Lower bounds from spin-reflection positivity for a hexagonal bipyramid in the attractive Hubbard model

The eight sites have one orbital each, and the 18 bonds are 1–2–…–7, 1–6, 1–7, 1–8, 2–7, 2–8, 3–7, 3–8, 4–7, 4–8, 5–7, 5–8 and 6–8. The Hamiltonian is H = −t Σ hᵢⱼ + Σ εᵢnᵢ + U Σ nᵢ↑nᵢ↓, where hᵢⱼ = Σσ (c†ᵢσ cⱼσ + h.c.) hops along a bond. Here t = 1 and U = −8, so energies are in units of t. The site energy εᵢ is −1 on sites 7 and 8, and 0 elsewhere.

E(N) is the lowest energy of this finite lattice model with N electrons. We certify E(8) and its even neighbours.

Bounds are rounded outwards (lower ones down, upper ones up), unless marked ≈. Differences and percentages come from the printed numbers, and errors marked < are rounded up.

Every multiplet of 8 electrons has a state with four of each spin. Its amplitudes form a 70×70 matrix W, indexed by the up and down occupations a and b. H acts as L(W) = TW + WT + D∘W, where T is the one-body operator for four spinless fermions, ∘ multiplies entries and D(a, b) = −8a·b. So D is minus a Gram matrix.

Replacing a Hermitian W by |W| can't raise that term and changes no other, so some lowest state has W₀ ⪰ 0 (Lieb). If W ≻ 0 and L(W) ⪰ eW, then E(8) tr(W₀W) = tr(W₀L(W)) ≥ e tr(W₀W). This matrix form of Barta's bound needs only 70×70 factorizations for 4,900 amplitudes. The one-electron levels are −5, −1 (three times), 1 (twice) and 2 (twice). W = 1 has L(W) = 2T − 32, so the lowest four give e ≈ 2×(−8.000) − 32 = −48.000. The best determinant found gives −38.52730 and a converged Lanczos vector −39.42404. Errors below are measured from the latter, as shares of the correlation energy between the two, 0.89674.

The matrix exp(−βT) is a number-projected BCS state, and multiplying its entries by exp(−gD), a Gutzwiller factor, keeps it positive. With tr W² = 1 and δ = 10⁻⁷ added to the diagonal, the largest e and the Rayleigh quotient bracket E(8) (a dash is below −100):

β | g = 0 | g = 0.05 | g = 0.1 | g = 0.2 | g = 0.3
0.1 | [−43.8, −37.2] | [−45.0, −36.4] | [−45.9, −35.8] | [−47.0, −34.9] | [−47.6, −34.5]
0.2 | [−41.6, −38.48] | [−42.7, −37.9] | [−44.1, −37.1] | [−46.0, −35.7] | [−47.1, −35.0]
0.3 | [−56, −38.51] | [−41.1, −38.62] | [−42.6, −37.9] | [−45.2, −36.3] | [−46.7, −35.3]
0.5 | [–, −37.5] | [−44.7, −38.88] | [−40.5, −38.81] | [−43.7, −37.2] | [−45.9, −35.9]
1 | [–, −34.8] | [−62, −37.6] | [−44.9, −38.87] | [−42.3, −38.1] | [−44.5, −36.6]
2 | [–, −33.2] | [−82, −36.2] | [−55, −38.0] | [−47.4, −38.3] | [−46.3, −37.0]

The best lower bound here, at β = 0.5 and g = 0.1, errs by 120%, and the best upper bound, at β = 0.5 and g = 0.05, by 61%. Lanczos vectors grown from W = 1 needn't be positive, so δ is tuned for their lower bounds.

steps | least eigenvalue of W | δ | E(8) ≥ | error | E(8) ≤ | error
4 | −0.008 | 0.1 | −41.25 | 204% | −38.898 | 59%
8 | −10⁻⁴ | 0.03 | −41.70 | 254% | −39.401 | 2.6%
12 | 0.002 | 0.003 | −40.01 | 65% | −39.4211 | 0.33%
16 | 0.003 | 0.001 | −39.59 | 19% | −39.42385 | 0.021%
24 | 0.003 | 3×10⁻⁵ | −39.436 | 1.3% | −39.42404 | <0.002%

After 52 Lanczos steps, W's eigenvalues begin 0.546, 0.341, 0.284, 0.284 and 0.218. With δ = 10⁻⁷ it proves −39.42407 ≤ E(8) ≤ −39.42404, in 0.02 s. Other sectors go the same way.

N | size of W | free electrons | E(N) ≥ | E(N) ≤ | E(N) − E(N − 2)
2 | 8 | −10.000 | −12.6672 | −12.6671 | –
4 | 28 | −12.000 | −23.1951 | −23.1950 | [−10.5280, −10.5278]
6 | 56 | −14.000 | −31.4493 | −31.4492 | [−8.2543, −8.2541]
8 | 70 | −16.000 | −39.4241 | −39.4240 | [−7.9749, −7.9747]
10 | 56 | −14.000 | −46.9458 | −46.9457 | [−7.5218, −7.5216]
12 | 28 | −12.000 | −54.1963 | −54.1962 | [−7.2506, −7.2504]

So at N = 8 the next pair costs 0.4529 to 0.4533 more than the last, against 4.000 for free electrons.